A particle in a wavy disc with the harmonics 2, 3 and 4

A hard wall follows (1.5ρ cos t, ρ sin t), with ρ = 1 − 0.1 cos 2t + 0.1 cos 3t + 0.05 cos 4t. Bound the lowest eigenvalue λ of the continuum −∇² inside.

Bounds, including those on the sums u and v, are rounded outwards (lower ones down, upper ones up). Percentages come from the printed bounds.

The area is 1.516875π, so Faber–Krahn gives λ ≥ 3.812. In polar coordinates, these two sums solve −∇²ψ = k²ψ exactly, for k = 1.97 and 2.03:

u = J₀(1.97r) − 0.1 J₁(1.97r) cos θ + 0.22 J₂(1.97r) cos 2θ + 0.5 J₃(1.97r) cos 3θ + 0.65 J₄(1.97r) cos 4θ + 1.3 J₅(1.97r) cos 5θ
v = J₀(2.03r) − 0.16 J₁(2.03r) cos θ + 0.18 J₂(2.03r) cos 2θ + 0.42 J₃(2.03r) cos 3θ + 0.45 J₄(2.03r) cos 4θ + 0.98 J₅(2.03r) cos 5θ

Along the part of the wall that symmetry doesn't repeat, with each term rounded to four decimals and left out if that gives zero:

t | r, θ | u on the wall | v on the wall
0° | 1.575, 0.0° | −0.2929 − 0.0300 + 0.1070 + 0.1635 + 0.0949 + 0.0644 = 0.1069 | −0.3195 − 0.0420 + 0.0871 + 0.1439 + 0.0717 + 0.0549 = −0.0039
15° | 1.485, 10.1° | −0.2339 − 0.0360 + 0.0999 + 0.1276 + 0.0605 + 0.0319 = 0.0500 | −0.2651 − 0.0525 + 0.0821 + 0.1129 + 0.0459 + 0.0273 = −0.0494
30° | 1.288, 21.1° | −0.0663 − 0.0455 + 0.0736 + 0.0504 + 0.0051 − 0.0071 = 0.0102 | −0.1032 − 0.0697 + 0.0615 + 0.0451 + 0.0039 − 0.0061 = −0.0685
45° | 1.121, 33.7° | 0.1058 − 0.0462 + 0.0336 − 0.0157 − 0.0221 − 0.0142 = 0.0412 | 0.0689 − 0.0724 + 0.0283 − 0.0142 − 0.0170 − 0.0122 = −0.0186
60° | 1.060, 49.1° | 0.1736 − 0.0373 − 0.0117 − 0.0603 − 0.0247 − 0.0046 = 0.0350 | 0.1376 − 0.0589 − 0.0099 − 0.0544 − 0.0190 − 0.0040 = −0.0086
75° | 1.084, 68.1° | 0.1470 − 0.0211 − 0.0606 − 0.0689 + 0.0012 + 0.0117 = 0.0093 | 0.1105 − 0.0332 − 0.0513 − 0.0621 + 0.0009 + 0.0101 = −0.0251
90° | 1.150, 90.0° | 0.0743 − 0.0897 + 0.0343 = 0.0189 | 0.0370 − 0.0756 + 0.0263 = −0.0123
105° | 1.231, 111.9° | −0.0103 + 0.0192 − 0.0691 + 0.0923 + 0.0018 − 0.0208 = 0.0131 | −0.0477 + 0.0297 − 0.0579 + 0.0828 + 0.0014 − 0.0180 = −0.0097
120° | 1.289, 130.9° | −0.0676 + 0.0319 − 0.0142 + 0.0942 − 0.0484 + 0.0112 = 0.0071 | −0.1045 + 0.0488 − 0.0119 + 0.0843 − 0.0370 + 0.0097 = −0.0106
135° | 1.301, 146.3° | −0.0793 + 0.0400 + 0.0385 + 0.0219 − 0.0367 + 0.0278 = 0.0122 | −0.1160 + 0.0611 + 0.0321 + 0.0196 − 0.0280 + 0.0239 = −0.0073
150° | 1.288, 158.9° | −0.0663 + 0.0455 + 0.0736 − 0.0504 + 0.0051 + 0.0071 = 0.0146 | −0.1032 + 0.0697 + 0.0615 − 0.0451 + 0.0039 + 0.0061 = −0.0071
165° | 1.277, 169.9° | −0.0562 + 0.0485 + 0.0925 − 0.0947 + 0.0372 − 0.0165 = 0.0108 | −0.0933 + 0.0745 + 0.0774 − 0.0847 + 0.0285 − 0.0142 = −0.0118
180° | 1.275, 180.0° | −0.0542 + 0.0494 + 0.0985 − 0.1094 + 0.0487 − 0.0259 = 0.0071 | −0.0913 + 0.0759 + 0.0824 − 0.0979 + 0.0372 − 0.0223 = −0.0160

A fine grid with a bound on the second derivative proves u ≥ 0.0068 and v ≤ −0.0038 on the whole wall. As v(0) = 1, a nodal domain of v lies inside, so λ ≤ 2.03² = 4.1209. If u were negative somewhere inside, that nodal domain would have the level 1.97², and so by Faber–Krahn an area of at least 1.490π. For r ≤ 0.2, |Jₘ(x)| ≤ (x/2)ᵐ/m! gives u ≥ J₀(0.394) − 0.025 > 0. The remaining area 1.476875π is too small. So u is positive, and by Barta λ ≥ 1.97² = 3.8809. Linear programs for the coefficients, which must leave a margin for the gaps in the grid, give:

highest order | lower | upper | gap/upper | time
0 | 2.33 | 5.16 | 55% | 0.2 s
1 | 2.81 | 4.46 | 37% | 0.3 s
2 | 3.18 | 4.45 | 29% | 0.5 s
4 | 3.84 | 4.16 | 7.7% | 0.7 s
7 | 3.94 | 4.07 | 3.2% | 0.9 s
11 | 3.985 | 4.024 | 0.97% | 1.1 s
17 | 4.0005 | 4.0093 | 0.22% | 1.6 s

The best lower bound, 4.0005, beats Faber–Krahn by 4.9%.